A donor in a parabolic dot

The confinement has ω_x = 0.1, ω_y = 0.5 and ω_z = 2. In effective atomic units and without spin, H = ½p² + 0.005x² + 0.125y² + 2z² − 1/r. Enclose E, the lowest level with even parity under x → −x, even parity under y → −y and even parity under z → −z, in the 3D continuum.

Bounds, including intermediate ones, are rounded outwards (lower ones down, upper ones up). Gaps and percentages come from the printed numbers.

Expanded, H = H₀ − 1/r with H₀ = ½p² + 0.005x² + 0.125y² + 2z². Its normal modes have Ω = 0.1 along x; Ω = 0.5 along y; Ω = 2 along z. So its spectrum in the sector starts at E₀ = 1.3.

Dropping the harmonic terms leaves the Coulomb level n = 1, so E ≥ −1/2. Giving 0.33p² to the attraction puts its level n = 1 at −0.5/0.66. Then H₀ − 0.33p² starts at 1.3·√0.34 ≥ 0.758. Together, E ≥ 0.000. From above, the trial function e^(−λr) with nℓ, abs(m) = 1s, 0 has ⟨H⟩ = 0.5λ² − λ + 2.13/λ², and λ = 1.8 gives E ≤ 0.478.

To prove E ≥ ε, show that H − ε has no negative eigenvalue. For a share t of the kinetic energy, write H − ε = [t(p² + λ²)/2 − 1/r] + W. The bracket is diagonal in the Sturmians, which are Coulomb functions with the common exponent λ and ⟨1/r⟩ = 1. Its entries are tλn − 1, with n = radial nodes + ℓ + 1, so only the first few are negative. If W ≥ 0, then W ≥ WP(PWP)⁻¹PW for any projector P (Aronszajn), and with P on a few Sturmians that leaves a finite matrix. For one function φ, with w = ⟨s, Wφ⟩ on each Sturmian s, the determinant changes sign, so that one negative eigenvalue is lifted, if ⟨φ, Wφ⟩ + Σw²/(tλn − 1) < 0. Sturmians left out of a table have w = 0.

Take t = 0.365, λ = 2.2 and ε = 0.145. Then H₀ − 0.1825p² starts at 1.3·√0.635 ≥ 1.0359. That is at least ε + tλ²/2 = 1.0283, so W ≥ 0. For the single Sturmian φ with nℓ, abs(m) = 1s, 0,
  Wφ = [1.397/r − 2.565 + 0.005x² + 0.125y² + 2z²]φ.
The table has each operator's element between s and φ at λ = 1. By scaling, w is their sum with the weights −2.565/2.2 ≈ −1.16591, 0.005/2.2³ ≈ 4.69572e-4, 0.125/2.2³ ≈ 0.0117393 and 2/2.2³ ≈ 0.187829, plus 1.397 for s = φ.
s (nℓ, abs(m)) | overlap | x² | y² | z² | w | tλn − 1 | w²/(tλn − 1)
1s, 0 | 1 | 1 | 1 | 1 | 0.43113 | −0.197 | −0.94352
2s, 0 | −√2/2 | −3√2/2 | −3√2/2 | −3√2/2 | 0.40008 | 0.606 | 0.26413
3s, 0 | 0 | √3 | √3 | √3 | 0.34648 | 1.409 | 0.085201
3d, 2 | 0 | 3√2/2 | −3√2/2 | 0 | −0.023907 | 1.409 | 4.06e-4
3d, 0 | 0 | −√6/2 | −√6/2 | √6 | 0.44513 | 1.409 | 0.14063
4s, 0 | 0 | −1/2 | −1/2 | −1/2 | −0.10002 | 2.212 | 0.0045226
4d, 2 | 0 | −√3/2 | √3/2 | 0 | 0.0097599 | 2.212 | 4.31e-5
4d, 0 | 0 | 1/2 | 1/2 | −1 | −0.18172 | 2.212 | 0.014929
The last column and ⟨φ, Wφ⟩ = 0.43113 add up to −0.0025 < 0. That lifts the bracket's only negative entry, so E ≥ 0.145.

A mixture φ = Σ c·s does better, at t = 0.47, λ = 1.8 and ε = 0.17. Then H₀ − 0.235p² starts at 1.3·√0.53 ≥ 0.94641. That covers ε + tλ²/2 = 0.9314. With ⟨X⟩ for ⟨s, Xφ⟩ at λ = 1.8,
  w = ⟨s, Wφ⟩ = 0.954·n·c − 1.79⟨1⟩ + 0.005⟨x²⟩ + 0.125⟨y²⟩ + 2⟨z²⟩.
s (nℓ, abs(m)) | c | ⟨1⟩ | ⟨x²⟩ | ⟨y²⟩ | ⟨z²⟩ | w | tλn − 1 | w²/(tλn − 1)
1s, 0 | 8 | 4.0516 | 1.0080 | 1.0080 | 1.0080 | 2.5267 | −0.154 | −41.456
2s, 0 | 1 | −2.0316 | −1.7096 | −1.7096 | −1.7096 | 1.9031 | 0.692 | 5.2338
3s, 0 | 0 | −0.68041 | 0.69589 | 0.69589 | 0.69589 | 2.7002 | 1.538 | 4.7406
3d, 2 | 0 | 0 | 1.6239 | −1.6239 | 0 | −0.19487 | 1.538 | 0.0247
3d, 0 | 0 | 0 | −0.93756 | −0.93756 | 1.8751 | 3.6283 | 1.538 | 8.5595
4s, 0 | 0 | 0 | 0.405343 | 0.405343 | 0.405343 | 0.86338 | 2.384 | 0.31268
4d, 2 | 0 | 0 | 0.072062 | −0.072062 | 0 | −0.0086474 | 2.384 | 3.14e-5
4d, 0 | 0 | 0 | −0.041605 | −0.041605 | 0.083210 | 0.16101 | 2.384 | 0.0109
5s, 0 | 0 | 0 | −0.271114 | −0.271114 | −0.271114 | −0.57747 | 3.23 | 0.103
5d, 2 | 0 | 0 | −0.39288 | 0.39288 | 0 | 0.047146 | 3.23 | 6.88e-4
5d, 0 | 0 | 0 | 0.22683 | 0.22683 | −0.45366 | −0.87783 | 3.23 | 0.23857
Here Σ cw = 22.12 and the last column sums to −22.23. Their total is negative, so E ≥ 0.17.

Now P takes all Sturmians with n ≤ N. The upper bound is Rayleigh–Ritz's in the same shells, with its own λ, and both are checked in interval arithmetic.
N | functions | λ | t | lower | upper | gap/binding | seconds, given λ
1 | 1 | 2.2 | 0.365 | 0.146 | 0.48 | 0.31 | 0.02
2 | 2 | 3 | 0.22 | 0.158 | 0.39 | 0.21 | 0.02
3 | 5 | 2.4 | 0.306 | 0.201 | 0.250 | 0.045 | 0.04
5 | 14 | 3 | 0.209 | 0.2138 | 0.2243 | 0.0097 | 0.04
7 | 30 | 3 | 0.208 | 0.21901 | 0.22055 | 0.0014 | 0.05
10 | 70 | 3 | 0.208 | 0.21979 | 0.219985 | 1.8e-4 | 0.09
14 | 168 | 4 | 0.1245 | 0.2198851 | 0.2198958 | 9.9e-6 | 0.4
20 | 440 | 4 | 0.1245 | 0.21989239 | 0.21989255 | 1.5e-7 | 3
λ and t are only roughly tuned in each row, so a row can do worse than an earlier bound. The binding energy obeys 1.08010745 ≤ E₀ − E ≤ 1.08010761, and relative gaps use its lower end. The earlier lower bounds fall short of the best upper one by 67% (free atom), 20% (shared kinetic energy), 6.9% (one-function projection) and 4.6% (mixture).

Perturbation theory from −1/2 adds 2.13 at first order, and −16.26 (ℓ = 0) and −12.52 (ℓ = 2) at second order. Its total, −27.2, is below the best lower bound by 2540% of the binding energy.

Keeping only the lowest angular momenta, at N = 10 and the same λ, with t searched afresh:
max ℓ | its weight in ψ at N = 20 (uncertified) | lower | upper
0 | 0.9457 | 0.178 | 0.37
2 | 0.0500 | 0.2130 | 0.239
4 | 0.0039 | 0.2183 | 0.2227
6 | 4.0e-4 | 0.21955 | 0.22035

The best Ritz function's moments (uncertified), with the first trial's in brackets, are ⟨1/r⟩ ≈ 1.46 (1.80), ⟨x²⟩ ≈ 0.562 (0.309), ⟨y²⟩ ≈ 0.453 (0.309) and ⟨z²⟩ ≈ 0.207 (0.309).

Other levels, bounded the same way:
sector | level | lower | upper | level − E ≥ | ≤
even in x, even in y, odd in z | 1 | 2.5823 | 2.5825 | 2.3624 | 2.3627
odd in x, even in y, even in z | 1 | 0.9894 | 0.9901 | 0.7695 | 0.7703
odd in x, even in y, odd in z | 1 | 3.0281 | 3.0314 | 2.8082 | 2.8116

Varying a factor on the confining frequencies:
factor | E₀ | binding at least | at most
0.3 | 0.39 | 0.7626 | 0.7627
0.7 | 0.91 | 0.9650 | 0.9652
1 | 1.3 | 1.0801 | 1.0802
1.4 | 1.82 | 1.2086 | 1.2087